Gap of a frustration-free condensate with 3 modes

N bosons with annihilators a, b, c have the Hamiltonian H/N, where H = B₁†B₁ + B₂†B₂ + B₃†B₃ + B₄†B₄ + B₅†B₅ + B₆†B₆ and
B₁ = a² − 4b²
B₂ = ab − 2b²
B₃ = 2ab − c²
B₄ = ac − 4b²
B₅ = 2b² − bc
B₆ = 2bc − c²
Bound the least nonzero level Δ as N → ∞.

All bounds are rounded outwards (lower ones down, upper ones up). The percentage width comes from the printed bounds.

H is a sum of positive terms hᵢⱼ, one for each pair of particles. On monomials in the creation operators it acts by differentiation, and is an integer matrix. Two particles: H = [[2,0,0,−8,0,0], [0,5,0,−4,0,−4], [0,0,1,−8,0,0], [−8,−2,−4,80,−2,0], [0,0,0,−4,5,−4], [0,−2,0,0,−2,4]] on a²,ab,ac,b²,bc,c². So a pair term has norm at most 81.414.

Upper bounds. A condensate φ on which every B vanishes has zero energy. Move one boson to an eigenvector of the weighted sum of ∇B∇Bᵀ/|φ|². That state is an eigenstate of H/N up to an error of order 1/√N, so each nonzero eigenvalue x is at least Δ. For example, by amplitudes a:b:c,
2:1:2 has [[25,−42,−4], [−42,168,−42], [−4,−42,25]]/9, x(9x − 29)(x − 21) = 0, so Δ ≤ 29/9.

Lower bounds. H² sums products of pair terms that coincide (≥ 0), share one particle (T) or are disjoint (R ≥ 0). If T + tR ≥ κH for n particles and some fixed t, averaging over the n-subsets of N particles gives T + tR(n − 3)/(N − 3) ≥ κH(N − 2)/(n − 2). For large N the left side is at most H², so Δ ≥ κ/(n − 2). For n = 3, κ is the least generalized eigenvalue away from the zero mode. On the class of connected states on which H acts:
a³,a²b,a²c,ab²,abc,ac²,b³,b²c,bc²,c³: H = [[6,0,0,−8,0,0,0,0,0,0], [0,12,0,−4,0,−4,−24,0,0,0], [0,0,4,−8,0,0,0,−8,0,0], [−24,−4,−8,90,−2,0,−12,0,−4,0], [0,0,0,−4,11,−4,−24,−4,0,−12], [0,−4,0,0,−2,6,0,−8,0,0], [0,−8,0,−4,−4,0,240,−4,0,0], [0,0,−8,0,−2,−8,−12,90,−8,0], [0,0,0,−4,0,0,0,−8,14,−12], [0,0,0,0,−2,0,0,0,−4,12]], T = [[24,0,0,−112,0,0,96,0,32,0], [0,218,0,−4,64,−36,−4032,96,16,0], [0,0,10,−104,0,0,192,−96,64,0], [−336,−4,−104,1850,0,8,−2796,120,−380,72], [0,128,0,0,150,−32,−3984,32,64,−168], [0,−36,0,8,−16,26,240,−112,32,24], [96,−1344,64,−932,−664,80,38448,−964,32,48], [0,96,−96,120,16,−112,−2892,1754,−456,72], [96,16,64,−380,32,32,96,−456,210,−204], [0,0,0,24,−28,8,48,24,−68,120]], κ = −8.846
That proves nothing.

Lower bounds on Δ as n grows. Knabe's version uses only the n-particle gap ε and the pair term's norm, and the other columns are κ/(n − 2):
n | largest matrix | gap ε of H ≥ | Knabe (ε − 81.414)/(n − 2) | t = 0 | t = 1 | t = 100 | seconds
3 | 10 | 2.706 | none | fails (≈ −8.8) | fails (≈ −8.8) | fails (≈ −8.8) | 0.02
4 | 15 | 5.777 | none | fails (≈ −6.0) | fails (≈ −5.2) | 2.19 | 0.02
5 | 21 | 9.404 | none | fails (≈ −4.5) | fails (≈ −3.2) | 2.95 | 0.03
7 | 36 | 16.89 | none | fails (≈ −2.8) | fails (≈ −0.90) | 3.134 | 0.03
10 | 66 | 27.26 | none | fails (≈ −1.3) | 0.840 | 3.181 | 0.04
15 | 136 | 43.7 | none | fails (≈ −0.022) | 1.94 | 3.200 | 0.09
25 | 351 | 76.09 | none | 1.22 | 2.58 | 3.211 | 0.8

So 3.211 ≤ Δ ≤ 29/9, a width of 0.35% of the upper bound. A worst state (uncertified) at n = 25, t = 100 has mean composition 45:10:45%, against 44:11:44% (100% in all before rounding) for the best condensate above.